Casimir bounds for Fe₁₂ as a 12-site fragment of the simple cubic lattice

All 12 sites are Fe³⁺ (s = 5/2). H = Σ J Sᵢ·Sⱼ over 17 bonds (model values, cm⁻¹):
J = 50 on 1–2, 1–6, 2–3, 2–7, 3–9, 4–5, 4–6, 5–7, 5–10, 6–7, 6–8, 6–11, 7–9, 7–12, 8–9, 10–12, 11–12
Bound E₀, the lowest of its 2.2×10⁹ energies, by splitting H into solvable pieces.

Bounds are rounded outwards (lower ones down, upper ones up). Gaps, the slack and its shares come from the printed numbers.

If H is a sum of pieces, E₀ is at least the sum of their lowest eigenvalues. S(A) sums the spins on the sites A, so S(A)² = Σ s(s+1) + 2Σ Sᵢ·Sⱼ. Two such spins of sizes a and b, coupled to c (written a ⊗ b → c), have S(A)·S(B) = [c(c+1) − a(a+1) − b(b+1)]/2. Images are under the 8 symmetries generated by (4 11)(5 12) and (1 4)(2 5)(3 10)(8 11)(9 12).

Minimizing each bond, E₀ ≥ −17×50×(5/2)×(5/2 + 1) = −7437.5. That would need S₆·S(1,4,7,8,11) = −5×8.75 = −43.75, below its minimum −33.75.

A star is a site with some of its neighbours. A linear program shares the couplings among stars:
  50 S₆·S(1,4,7,8,11) ≥ −50×(5/2)×(25/2 + 1) = −1687.5
  50 S₂·S(1,3,7) ≥ −50×(5/2)×(15/2 + 1) = −1062.5; likewise S₅·S(4,7,10), S₉·S(3,7,8) and S₁₂·S(7,10,11)
So E₀ ≥ −1687.5 − 4×1062.5 = −5937.5. Bicliques such as S(1,7)·S(2,6) gain nothing.

Any state's mean energy bounds E₀ from above. A collinear state with 2, 5, 6, 9, 12 down satisfies every bond and gives −17×312.5 = −5312.5. In a coupled state Sᵢ acts as gᵢS(A) (projection theorem), with g = 1 at first. Joining A to B adds the energy K times the product S(A)·S(B), where K = Σ J gᵢgⱼ over the bonds between them:
  Align S(1,4,7,8,11) to 25/2: g = 1/5.
  Align S(2,9) to 5: g = 1/2.
  Align S(5,12) to 5: g = 1/2.
  S(1,4,7,8,11) with S₆, 25/2 ⊗ 5/2 → 10: product (110 − 168.75 − 8.75)/2 = −33.75, K = 5×50×(1/5) = 50, energy −1687.5; g scales by (168.75 − 33.75)/110 = 27/22 and −5/22.
  S(1,4,6,7,8,11) with S₁₀, 10 ⊗ 5/2 → 25/2: product (168.75 − 110 − 8.75)/2 = 25, K = 0, energy 0; g scales by (110 + 25)/168.75 = 4/5 and 1/5.
  S(1,4,6,7,8,10,11) with S(5,12), 25/2 ⊗ 5 → 15/2: product (63.75 − 168.75 − 30)/2 = −67.5, K = 4×50×(54/275)×(1/2) + 2×50×(1/5)×(1/2) = 326/11, energy −22005/11; g scales by (168.75 − 67.5)/63.75 = 27/17 and −10/17.
  S(1,4…8,10,11,12) with S₃, 15/2 ⊗ 5/2 → 10: product (110 − 63.75 − 8.75)/2 = 18.75, K = 0, energy 0; g scales by (63.75 + 18.75)/110 = 3/4 and 1/4.
  S(1,3…8,10,11,12) with S(2,9), 10 ⊗ 5 → 5: product (30 − 110 − 30)/2 = −55, K = 4×50×(2187/9350)×(1/2) + 2×50×(1/4)×(1/2) = 13423/374, energy −67115/34.
So E₀ ≤ −1687.5 − 22005/11 − 67115/34 < −5661.9, with S = 5.

method | certified E₀ | relative gap to −5808.5
17 bonds | ≥ −7437.5 | 28%
+ 74 stars | ≥ −5937.5 | 2.2%
+ 6 bicliques | ≥ −5937.5 | 2.2%
+ mixtures of S(A)², S(B)², S(A)·S(B) on pairs, ≤ 6 connected sites, stars or bicliques (0.2 s) | ≥ −5937.5 | 2.2%
SDP, ⟨O†O⟩ ≥ 0 for O linear in the spins (19 moments, <0.1 s) | ≥ −7437.6 | 28%
SDP, O quadratic (441 moments, 0.3 s) | ≥ −5814.6 | 0.11%
collinear | ≤ −5312.5 | 8.5%
coupled | ≤ −5661.9 | 2.5%
matrix-product state (80 multiplets kept, S = 5, 3 s) | ≤ −5808.5 | 0

Uncertified ⟨Sᵢ·Sⱼ⟩, averaged over images, in the matrix-product state (coupled state in brackets): −7.11 (−6.53) on 1–2, −6.68 (−6.75) on 1–6, −7.07 (−6.81) on 2–3, −6.56 (−6.53) on 2–7, −6.46 (−6.75) on 6–7. The last split's slack, −5808.5 + 5937.5 = 129, divides among its pieces by how far their means in that state (from unrounded correlations) exceed their minima:
piece | mean | minimum | share with images
50 S₂·S(1,3,7) | −1037.1 | −1062.5 | 79%
50 S₆·S(1,4,7,8,11) | −1660 | −1687.5 | 21%